The second electron miniband of a nonpolar ZnO/MgZnO superlattice with eight layers in 15 nm

At zero in-plane momentum, an electron's envelope u(z) has H = −(d/dz) p (d/dz) + V, with p = (38.1/m) meV nm² for a relative mass m. These model layers repeat without end:

layer | material | d (nm) | V (meV) | m
1 | Mg0.3Zn0.7O | 0.5 | 420 | 0.3
2 | ZnO | 3 | 0 | 0.24
3 | Mg0.3Zn0.7O | 1 | 420 | 0.3
4 | ZnO | 3 | 0 | 0.24
5 | Mg0.3Zn0.7O | 1 | 420 | 0.3
6 | ZnO | 3 | 0 | 0.24
7 | Mg0.3Zn0.7O | 0.5 | 420 | 0.3
8 | ZnO | 3 | 0 | 0.24

Enclose miniband 2 for all Bloch vectors, in meV.

All bounds are rounded outwards (lower ones down, upper ones up). Widths, gaps and percentages come from the printed bounds.

A free (Neumann) cut lets u jump, so it can only lower the levels. A hard (Dirichlet) one forces u = 0, and can only raise them. Neither leaves any dependence on the Bloch vector. Cutting all eight interfaces leaves boxes with levels V + p(jπ/d)², from j = 0 if free and j = 1 if hard. Here p ≈ 127.0, 158.8, 127.0, 158.8, 127.0, 158.8, 127.0, 158.8 and pπ²/d² ≈ 5014, 174.1, 1253, 174.1, 1253, 174.1, 5014, 174.1. Rounded outwards, the free levels start 0, 0, 0 and the hard ones 175, 175, 175.

Cutting through the middles of layers 1, 3, 5 and 7 leaves four wells.

between layers | lowest free levels ≥ | lowest hard levels ≤
1 and 3 | 54.5, 245.5 | 109.4, 439.5
3 and 5 | 65.0 | 98.6, 396.4
5 and 7 | 54.5, 245.5 | 109.4, 439.5
7 and 1 | 45.5, 230.3 | 122.1

Sorted, these put miniband 2 in [54.5, 109.4] and miniband 3 above 54.5, which doesn't separate them.

Each level is certified by a count. A layer's solution with end values u and w gives ⟨H − E⟩ = a(u² + w²) − 2buw, where q = √(|E − V|/p), a = pq cot qd and b = pq/sin qd (hyperbolic if E < V). Adding these forms gives an exact Schur complement, a cyclic matrix in which neighbouring interfaces couple by −b (the last by +b if u is antiperiodic). So the levels below E number Σ ⌊qd/π⌋, over layers with E > V, plus that matrix's negative pivots (Wittrick–Williams).

By Floquet theory the bottom of miniband 2 is the second antiperiodic level. At E = 67.3, with p and q unrounded in the later columns:

layer | E − V | q | qd | a | b
1 | −352.7 | 1.6665 | 0.833 | 310.2307 | 226.8264
2 | 67.3 | 0.6511 | 1.953 | −41.5864 | 111.4150
3 | −352.7 | 1.6665 | 1.666 | 227.3082 | 82.9225
4 | 67.3 | 0.6511 | 1.953 | −41.5864 | 111.4150
5 | −352.7 | 1.6665 | 1.666 | 227.3082 | 82.9225
6 | 67.3 | 0.6511 | 1.953 | −41.5864 | 111.4150
7 | −352.7 | 1.6665 | 0.833 | 310.2307 | 226.8264
8 | 67.3 | 0.6511 | 1.953 | −41.5864 | 111.4150

From the interface before layer 1, the diagonal is 268.6443, 268.6443, 185.7218, 185.7218, 185.7218, 185.7218, 268.6443, 268.6443 and the corner entry 111.4150. These rounded entries have pivots 269, 77.1, 24.8, −91.8, 321, 164, 193, 0.33, of the same signs as the exact ones, so the count is 0 + 1 = 1 and the bottom is above 67.3.

The top of miniband 2 is the second periodic level. At E = 75.7:

layer | E − V | q | qd | a | b
1 | −344.3 | 1.6465 | 0.823 | 308.947 | 227.425
2 | 75.7 | 0.6905 | 2.072 | −60.007 | 124.973
3 | −344.3 | 1.6465 | 1.647 | 225.240 | 83.707
4 | 75.7 | 0.6905 | 2.072 | −60.007 | 124.973
5 | −344.3 | 1.6465 | 1.647 | 225.240 | 83.707
6 | 75.7 | 0.6905 | 2.072 | −60.007 | 124.973
7 | −344.3 | 1.6465 | 0.823 | 308.947 | 227.425
8 | 75.7 | 0.6905 | 2.072 | −60.007 | 124.973

From the interface before layer 1, the diagonal is 248.940, 248.940, 165.233, 165.233, 165.233, 165.233, 248.940, 248.940 and the corner entry −124.973. These rounded entries have pivots 249, 41.2, −214, 198, 86.3, 84.1, 63.2, −0.46, of the same signs as the exact ones, so the count is 0 + 2 = 2 and the top is below 75.7.

Bisecting on the same count gives the levels for each choice of cut:

cut at | bottom ≥ | top ≤ | excess over the last row's width | time
every interface | 0 | 175 | 1986% | –
every barrier | 54.5 | 109.4 | 554% | 0.3 s
middle of layer 1 only | 58.2 | 77.7 | 132% | 0.1 s on average
middle of layer 2 only | 66.7 | 78.1 | 36% | –
middle of layer 3 only | 67.13 | 76.40 | 10% | –
middle of layer 4 only | 67.30 | 75.69 | none to these digits | –
middle of layer 5 only | 67.13 | 76.40 | 10% | –
middle of layer 6 only | 66.7 | 78.1 | 36% | –
middle of layer 7 only | 58.2 | 77.7 | 132% | –
middle of layer 8 only | 53.4 | 75.7 | 166% | –
no cut | 67.30 | 75.69 | – | 62 ms

The free cut in layer 1 loses about 9.1 at the bottom. Adding γu² just after it and subtracting γu² just before it changes nothing in the uncut crystal, but makes the bound 65.65 at γ = 68, 67.29 at γ = 140 and 66.03 at γ = 270 meV nm. These γ are chosen from the uncut crystal's edge state, as about half, once and twice its p(du/dz)/u ≈ 136 there.

With no cut, the bottom is also at most 67.31 and the top at least 75.68, so the width lies in [8.37, 8.39]. Miniband 1 ends in [53.47, 53.48], so the gap below lies in [13.82, 13.84]. Miniband 3 starts in [78.07, 78.08], so the gap above lies in [2.38, 2.40].